Bottom of the lowest band, from local energies, in a body-centred tetragonal lattice with space group I4̄c2

A particle in the infinite continuum has H = −∇² + V, where

V = −0.5 C₁ + C₂
C₁ = sin 2x sin y cos z − sin x sin 2y cos z
C₂ = sin 2x sin y sin z + sin x sin 2y sin z

The coordinates are the phases bᵢ·r of the conventional cell's reciprocal basis, so ∇² = ∂x² + ∂y² + 0.75∂z², with energies in units of ħ²b₁²/2m. Reciprocal vectors G = (h, j, l) have integer entries with h + j + l even, and |G|² = h² + j² + 0.75l². Bound the least energy E₀, which is measured from V's mean.

Bounds and percentage ranges are rounded outwards (lower limits down, upper ones up). Percentages come from the printed numbers.

Term by term V ≥ −(0.5×2 + 1×2) = −3, and subdividing the cell proves V ≥ v = −1.54. To improve on E₀ ≥ −1.54, write H = (∇ + ∇S)†·(∇ + ∇S) + ε, with S real and periodic. Here ε = V + ∇²S − |∇S|² is the local energy of exp(−S). The first term is nonnegative and annihilates exp(−S), so min ε ≤ E₀ ≤ max ε (Barta).

Build S from C₁ and C₂. Each symmetrized wave C below has −∇²C = tC, so its coefficient in ∇Cᵢ·∇Cⱼ is that in CᵢCⱼ times (tᵢ + tⱼ − t)/2.

wave | t | size at most
C₁ | 5.75 | 2
C₂ | 5.75 | 2
C₃ = cos x cos y | 2 | 1
C₄ = cos 2z | 3 | 1
C₅ = cos 2x + cos 2y | 4 | 2
C₆ = cos x cos y cos 2z | 5 | 1
C₇ = cos 2x cos 2z + cos 2y cos 2z | 7 | 2
C₈ = cos 2x sin 2z − cos 2y sin 2z | 7 | 2
C₉ = cos 3x cos y + cos x cos 3y | 10 | 2
C₁₀ = cos 3x cos y cos 2z + cos x cos 3y cos 2z | 13 | 2
C₁₁ = cos 4x + cos 4y | 16 | 2
C₁₂ = cos 3x cos 3y | 18 | 1
C₁₃ = cos 4x cos 2z + cos 4y cos 2z | 19 | 2
C₁₄ = cos 4x sin 2z − cos 4y sin 2z | 19 | 2
C₁₅ = cos 4x cos 2y + cos 2x cos 4y | 20 | 2
C₁₆ = cos 3x cos 3y cos 2z | 21 | 1
C₁₇ = cos 4x cos 2y cos 2z + cos 2x cos 4y cos 2z | 23 | 2
C₁₈ = cos 4x cos 2y sin 2z − cos 2x cos 4y sin 2z | 23 | 2

C₁² = 1/4 − (1/4) C₃ + (1/4) C₄ − (1/8) C₅ − (1/4) C₆ − (1/8) C₇ + (1/4) C₉ + (1/4) C₁₀ − (1/8) C₁₁ − (1/4) C₁₂ − (1/8) C₁₃ + (1/8) C₁₅ − (1/4) C₁₆ + (1/8) C₁₇, so |∇C₁|² = 23/16 − (19/16) C₃ + (17/16) C₄ − (15/32) C₅ − (13/16) C₆ − (9/32) C₇ + (3/16) C₉ − (3/16) C₁₀ + (9/32) C₁₁ + (13/16) C₁₂ + (15/32) C₁₃ − (17/32) C₁₅ + (19/16) C₁₆ − (23/32) C₁₇
C₁C₂ = (1/8) C₈ − (1/8) C₁₄ + (1/8) C₁₈, so ∇C₁·∇C₂ = (9/32) C₈ + (15/32) C₁₄ − (23/32) C₁₈
C₂² = 1/4 + (1/4) C₃ − (1/4) C₄ − (1/8) C₅ − (1/4) C₆ + (1/8) C₇ − (1/4) C₉ + (1/4) C₁₀ − (1/8) C₁₁ + (1/4) C₁₂ + (1/8) C₁₃ + (1/8) C₁₅ − (1/4) C₁₆ − (1/8) C₁₇, so |∇C₂|² = 23/16 + (19/16) C₃ − (17/16) C₄ − (15/32) C₅ − (13/16) C₆ + (9/32) C₇ − (3/16) C₉ − (3/16) C₁₀ + (9/32) C₁₁ − (13/16) C₁₂ − (15/32) C₁₃ − (17/32) C₁₅ + (19/16) C₁₆ + (23/32) C₁₇

For S = s₁C₁ + s₂C₂, ε has mean −1.4375 s₁² − 1.4375 s₂², and its terms include C₁ times −0.5 − 5.75 s₁ and C₂ times 1 − 5.75 s₂.

The coefficients −2/23 and 4/23 would make ∇²S cancel V. Tuned for a term-by-term estimate, S = −0.087 C₁ + 0.17 C₂ gives
ε = −0.0524241875 + 0.00025 C₁ + 0.0225 C₂ − 0.0253305625 C₃ + 0.0226641875 C₄ + 0.01709484375 C₅ + 0.0296310625 C₆ − 0.00599934375 C₇ + 0.008319375 C₈ + 0.0039995625 C₉ + 0.0068379375 C₁₀ − 0.01025690625 C₁₁ + 0.0173314375 C₁₂ + 0.00999890625 C₁₃ + 0.013865625 C₁₄ + 0.01937415625 C₁₅ − 0.0433069375 C₁₆ − 0.01533165625 C₁₇ − 0.021260625 C₁₈.
The waves add up to at most 0.44845 in size, so E₀ ≥ −0.5009.

Tuned for the true minimum, S = −0.074 C₁ + 0.16 C₂ gives
ε = −0.04467175 − 0.0745 C₁ + 0.08 C₂ − 0.02389725 C₃ + 0.02138175 C₄ + 0.014566875 C₅ + 0.02524925 C₆ − 0.005659875 C₇ + 0.00666 C₈ + 0.00377325 C₉ + 0.00582675 C₁₀ − 0.008740125 C₁₁ + 0.01635075 C₁₂ + 0.009433125 C₁₃ + 0.0111 C₁₄ + 0.016509125 C₁₅ − 0.03690275 C₁₆ − 0.014464125 C₁₇ − 0.01702 C₁₈.
At (π/2, π/2, π/2), ε ≈ −0.2048, and subdivision proves −0.2227 ≤ ε ≤ 0.124 everywhere.

Since min ε is concave in S, it can be maximized numerically, and then proved by subdivision. The listed waves join S in order of their terms' sizes in the last ε above. The shortfall is measured from the upper end of −0.05469 ≤ E₀ ≤ −0.05468, which Ritz's method and a Schur complement give in 515 fully symmetric functions (the ground state is positive, so it has that symmetry).

waves in S | rounded coefficients of C₁, C₂ | E₀ ≥ | relative shortfall | time
C₁ and C₂ | −0.074, 0.16 | −0.2227 | 307% | 88 ms
+ C₁₆, C₁₈ | −0.095, 0.16 | −0.2220 | 306% (little gain) | 0.4 s
+ C₅, C₁₅, C₁₇ | −0.081, 0.17 | −0.1326 | 143% | 3.2 s
+ C₃, C₄, C₆, C₁₃, C₁₄ | −0.087, 0.17 | −0.0915 | 67% | 0.8 s
+ C₇, C₈, C₉, C₁₀, C₁₁, C₁₂ | −0.086, 0.17 | −0.0626 | 14% | 0.7 s
+ 18 more from the previous row's ε | −0.087, 0.17 | −0.0568 | 3.9% | 1.3 s

Add one wave to C₁ and C₂ and optimize again, for six of the 16 others. C₅ with a rounded coefficient of 0.0025 gives E₀ ≥ −0.2028 (removing 12% of the shortfall), C₁₅ with 0.0033 gives −0.1630 (36%) and C₁₇ with −0.0024 gives −0.1685 (32%). C₆, C₁₆ and C₁₈ each remove little or nothing.

Second-order perturbation theory gives −0.5²×(1/4)/5.75 − 1²×(1/4)/5.75 ≈ −0.05435, which is provably too high, by 0.60% to 0.63% of |E₀|.